Charge transfer with three strictly correlated electrons on 8 sites of a triangular lattice

A finite lattice model has three electrons, at most one per site. Along two unit vectors at 60°, the sites are A (2,0), B (3,0), C (4,0), D (1,1), E (2,1), F (3,1), G (1,2), H (0,3):

   A B C
  D E F
   G
  H

The gate-screened pair energy 120(1/r − 1/√(r² + 4)) is rounded to w = 66, 24, 18, 9, 7, 4 at squared distances r² = 1, 3, 4, 7, 9, 13. For 0 ≤ x ≤ 0.8 the mean occupations are ρ = A 0.6, B 0.3, C 0.2, D 0.5, E 0.3, F 0.8 − x, G x, H 0.3. A plan is a mixture of configurations (lists of occupied sites) with these means, and V(x) is the least mean repulsion of any plan.

The pair energies are
   B  C  D  E  F  G  H
A 66 18 66 66 24 24  9
B    66 24 66 66 18  7
C        9 24 66  9  4
D          66 18 66 24
E             66 66 18
F                24  9
G                   66

Lower bounds. For a potential u on the sites, let c be the least of repulsion minus summed u over the 56 configurations. Averaging over a plan gives V(x) ≥ c + Σ u_i ρ_i(x), a line of slope u_G − u_F. Each u below is optimal at the stated x, and a configuration that attains c is in brackets.
1. At x = 0, u = (75, 75, 18, 66, 114, 66, 30, 0) has c = 108 − 207 = −99 (ACE) and Σuρ = 191.1 − 36x, so V ≥ 92.1 − 36x.
2. At x = 0.8, u = (90, 42, 0, 105, 105, 21, 111, 48) has c = 51 − 201 = −150 (ACG) and Σuρ = 181.8 + 90x, so V ≥ 31.8 + 90x.
3. Lines 1 and 2 cross at x ≈ 0.48, where u = (89, 63, 6, 89, 101, 27, 53, 0) has c = 108 − 205 = −97 (ABG) and Σuρ = 169.9 + 26x, so V ≥ 72.9 + 26x.
4. Lines 1 and 3 cross at x ≈ 0.31, where u = (75, 72, 15, 66, 101, 50, 30, 0) has c = 108 − 191 = −83 (ACE) and Σuρ = 172.9 − 20x, so V ≥ 89.9 − 20x.
5. Lines 2 and 3 cross at x ≈ 0.64, where u = (90, 42, 0, 105, 99, 21, 69, 12) has c = 51 − 159 = −108 (ACG) and Σuρ = 169.2 + 48x, so V ≥ 61.2 + 48x.
6. Lines 1 and 4 cross at x ≈ 0.14, where u = (75, 75, 18, 66, 101, 53, 30, 0) has c = 108 − 194 = −86 (ACE) and Σuρ = 176.8 − 23x, so V ≥ 90.8 − 23x.
7. Lines 3 and 4 cross at x ≈ 0.37, where u = (89, 72, 15, 80, 101, 36, 44, 0) has c = 108 − 205 = −97 (ABG) and Σuρ = 177.1 + 8x, so V ≥ 80.1 + 8x.
8. Lines 3 and 5 cross at x ≈ 0.53, where u = (83, 42, 0, 98, 95, 21, 62, 9) has c = 51 − 145 = −94 (ACG) and Σuρ = 159.4 + 41x, so V ≥ 65.4 + 41x.

Upper bounds. At both ends, and wherever the highest line changes, a plan attains it:
x = 0: 0.3 AFH + 0.3 BDF + 0.1 ACE + 0.1 ADF + 0.1 AEF + 0.1 CDE costs 0.3·42 + 0.3·108 + 0.1·108 + 0.1·108 + 0.1·156 + 0.1·99 = 92.1.
Lines 1 and 6, x = 1.3/13 = 0.1: 0.3 AFH + 0.2 BDF + 0.1 ACE + 0.1 ADF + 0.1 AFG + 0.1 BDE + 0.1 CDE costs 0.3·42 + 0.2·108 + 0.1·108 + 0.1·108 + 0.1·72 + 0.1·156 + 0.1·99 = 88.5.
Lines 6 and 4, x = 0.9/3 = 0.3: 0.3 AFG + 0.2 BDH + 0.1 ACE + 0.1 ADF + 0.1 AFH + 0.1 BDE + 0.1 CDE costs 0.3·72 + 0.2·55 + 0.1·108 + 0.1·108 + 0.1·42 + 0.1·156 + 0.1·99 = 83.9.
Lines 4 and 7, x = 9.8/28 = 0.35: 0.35 AFG + 0.25 BDH + 0.1 ACE + 0.1 ADF + 0.1 CDE + 0.05 AEH + 0.05 BDE costs 0.35·72 + 0.25·55 + 0.1·108 + 0.1·108 + 0.1·99 + 0.05·93 + 0.05·156 = 82.9.
Lines 7 and 3, x = 7.2/18 = 0.4: 0.3 AFG + 0.2 BDH + 0.2 CDE + 0.1 ABG + 0.1 ADF + 0.1 AEH costs 0.3·72 + 0.2·55 + 0.2·99 + 0.1·108 + 0.1·108 + 0.1·93 = 83.3.
Lines 3 and 8, x = 7.5/15 = 0.5: 0.2 AEH + 0.2 AFG + 0.2 BDG + 0.1 ACG + 0.1 ADF + 0.1 BDH + 0.1 CDE costs 0.2·93 + 0.2·72 + 0.2·108 + 0.1·51 + 0.1·108 + 0.1·55 + 0.1·99 = 85.9.
Lines 8 and 5, x = 4.2/7 = 0.6: 0.3 BDG + 0.2 ACG + 0.2 AEH + 0.1 ADF + 0.1 AFG + 0.1 DEH costs 0.3·108 + 0.2·51 + 0.2·93 + 0.1·108 + 0.1·72 + 0.1·108 = 90.
Lines 5 and 2, x = 29.4/42 = 0.7: 0.3 BDG + 0.2 ACG + 0.2 AEH + 0.1 ADG + 0.1 AFG + 0.1 DEH costs 0.3·108 + 0.2·51 + 0.2·93 + 0.1·156 + 0.1·72 + 0.1·108 = 94.8.
x = 0.8: 0.3 BDG + 0.2 ACG + 0.1 ADG + 0.1 AEG + 0.1 AEH + 0.1 AGH + 0.1 DEH costs 0.3·108 + 0.2·51 + 0.1·156 + 0.1·156 + 0.1·93 + 0.1·99 + 0.1·108 = 103.8.
Mixing neighbouring plans attains it in between, so V is exact throughout. Its greatest sag below its end-to-end chord is 14.65, and relative to that the largest gap was 71% with 2 lines, 19% with 3, 17% with 4, 3.7% with 5 or 6 and 3.3% with 7.

At a kink two potentials are optimal, so their difference stops a combination of counts n from fluctuating:
x | slope | in every optimal plan
0.1 | −36 → −23 | n(EF) = 1
0.3 | −23 → −20 | n(BCF) = 1
0.35 | −20 → 8 | n(ADG) − n(F) = 1
0.4 | 8 → 26 | 2n(DG) + n(AEH) = 3
0.5 | 26 → 41 | n(DGH) − n(B) = 1
0.6 | 41 → 48 | 7n(ADG) + 4n(E) + 3n(H) = 14, and also n(ADEG) = 2
0.7 | 48 → 90 | 7n(G) + 6n(H) + n(E) = 7, and also n(EG) = 1
For any bias b between 48 and 90, V(x) − bx is least at x = 0.7.